The Ising ferromagnet in a field on a three-dimensional net with coordination 5, 6 and 7, from its Lee–Yang zeros

The infinite net has sites A, B and C in each cell (r₁,r₂,r₃). The bonds are A–A(1,0,0), A–B, A–B(0,−1,0), A–C(0,0,−1), B–B(1,0,0), B–B(1,−1,0), B–C, C–C(1,0,0), C–C(0,1,0) and their translates, where a bare letter means cell 0. Relative to all spins up, each bond of unlike spins has weight u = e^(−2βJ) = 3/4, and each down spin z = e^(−2βh) = 1/2. Bound p = lim (ln Z)/N per site.

Bounds, including that on the zeros' angle, are rounded outwards (lower ones down, upper ones up). Gaps come from the printed numbers.

By Lee and Yang all zeros lie at z = e^(iθ), so p is the mean of g(x) = ½ ln(1/4 + (1/2)x) over x = 2 − 2cos θ in [0, 4], and g's derivatives alternate in sign. The cluster expansion p = Σ bₖzᵏ gives cₖ = ⟨cos kθ⟩ = −k bₖ, and then ⟨x⟩ = 2 − 2c₁, ⟨x²⟩ = 6 − 8c₁ + 2c₂, and so on.

A cell has one site of coordination 5, one site of coordination 6 and one site of coordination 7, nine bonds, no triangles and nine four-rings. Expanding the density of down spins on Weitz's tree of self-avoiding walks gives, per cell of three sites:
3b₁ = u⁵ + u⁶ + u⁷, so c₁ ≈ −0.1829
3b₂ = u⁸ + u⁹ + (5/2)u¹⁰ − (5/2)u¹² − u¹³ − (5/2)u¹⁴, so c₂ ≈ −0.1123
3b₃ = u¹¹ + 2u¹² + 5u¹³ + 6u¹⁴ − (14/3)u¹⁵ − 19u¹⁶ − 11u¹⁷ + (19/3)u¹⁸ + 5u²⁰ + (31/3)u²¹, so c₃ ≈ −0.07194
3b₄ = 2u¹⁴ + 3u¹⁵ + (27/2)u¹⁶ + 22u¹⁷ + (17/2)u¹⁸ − 57u¹⁹ − (515/4)u²⁰ − 14u²¹ + 106u²² + 69u²³ + (123/4)u²⁴ + 8u²⁵ + (39/2)u²⁶ − 31u²⁷ − (209/4)u²⁸, so c₄ ≈ −0.05505
3b₅ = 3u¹⁷ + 10u¹⁸ + 40u¹⁹ + 66u²⁰ + 57u²¹ − 87u²² − 508u²³ − 622u²⁴ + (1346/5)u²⁵ + 1272u²⁶ + 633u²⁷ − 469u²⁸ − 221u²⁹ − (1119/5)u³⁰ − 368u³¹ − 155u³² − 200u³³ + 209u³⁴ + (1476/5)u³⁵, so c₅ ≈ −0.04228
The next cₖ are about −0.0327, −0.0242, −0.0170.

For k = 0, 1, …, the moments mₖ = ⟨xᵏ⟩ begin 1, 19381/8192, then about 7.23873, 24.2836, 85.2380, 307.328. The means of (4 − x)xᵏ begin 13387/8192, then about 2.22465, 4.67126, 11.8965, 33.6246. These means, and the rules and series below, use the unrounded cₖ.

A Gauss, Radau or Lobatto rule replaces the spectrum by a few weighted nodes with the same moments up to order K, fixing none, one or both ends of x's range as nodes. The others are the roots of a polynomial that is orthogonal under the weight which vanishes at those ends. The rule integrates a Hermite interpolant of g, whose remainder has one sign, so rules with a node at 0 give lower bounds and the others upper bounds.
K = 1: Lobatto gives 0.4085 g(0) + 0.5915 g(4) ≈ −0.2832 + 0.2398, so p ≥ −0.044.
   Gauss gives g(2.366), so p ≤ 0.180.
K = 2: Radau gives 0.2268 g(0) + 0.7732 g(3.060) ≈ −0.1572 + 0.2229, so p ≥ 0.065.
   Radau gives 0.619314 g(1.36135) + 0.3807 g(4) ≈ −0.0222 + 0.1544, so p ≤ 0.133.
K = 3: Lobatto gives 0.14367 g(0) + 0.55755 g(2.100) + 0.29878 g(4) ≈ −0.100 + 0.073 + 0.121, so p ≥ 0.094.
   Gauss, from the roots of x² − 4.361x + 3.078, gives 0.4283 g(0.8857) + 0.5717 g(3.475) ≈ −0.0786 + 0.1963, so p ≤ 0.118.
K = 4: Radau, from the roots of x² − 5.122x + 5.407, gives 0.09770 g(0) + 0.4255 g(1.488) + 0.4768 g(3.634) ≈ −0.0677 − 0.0013 + 0.1731, so p ≥ 0.1041.
   Radau, from the roots of x² − 3.3708x + 1.7303, gives 0.3172 g(0.6317) + 0.4487 g(2.739) + 0.2341 g(4) ≈ −0.0903 + 0.1082 + 0.0949, so p ≤ 0.1128.

Gaps are relative to the last row's midpoint, p ≈ 0.110.
K | p ≥ | p ≤ | gap/p
5 | 0.1075 | 0.1110 | 3.2%
6 | 0.1088 | 0.1103 | 1.4%
7 | 0.10936 | 0.10996 | 0.55%
8 | 0.10958 | 0.10984 | 0.24%
These rules and 8 exact moments took 7 s. Up to K = 1 the lower rules don't beat the trivial p ≥ 0. The cluster expansion begins with about 0.09146 + 0.01404 + 0.002998 + 0.0008601 ≈ 0.1094. Over a range of z, K = 8 gives:
z | p ≥ | p ≤
1/10 | 0.018879 | 0.018880
1/4 | 0.049678 | 0.049680
1/2 | 0.10958 | 0.10984
3/4 | 0.1818 | 0.1885
9/10 | 0.221 | 0.251

The magnetization is M = ⟨(3/4)/(1/4 + (1/2)x)⟩. That function's derivatives have the opposite signs, so the K = 8 rules swap sides and give 0.7304 ≤ M ≤ 0.7347. The lowest node of the upper rule for p, x = 0.272, proves that zeros come within 0.528 radians of z = 1.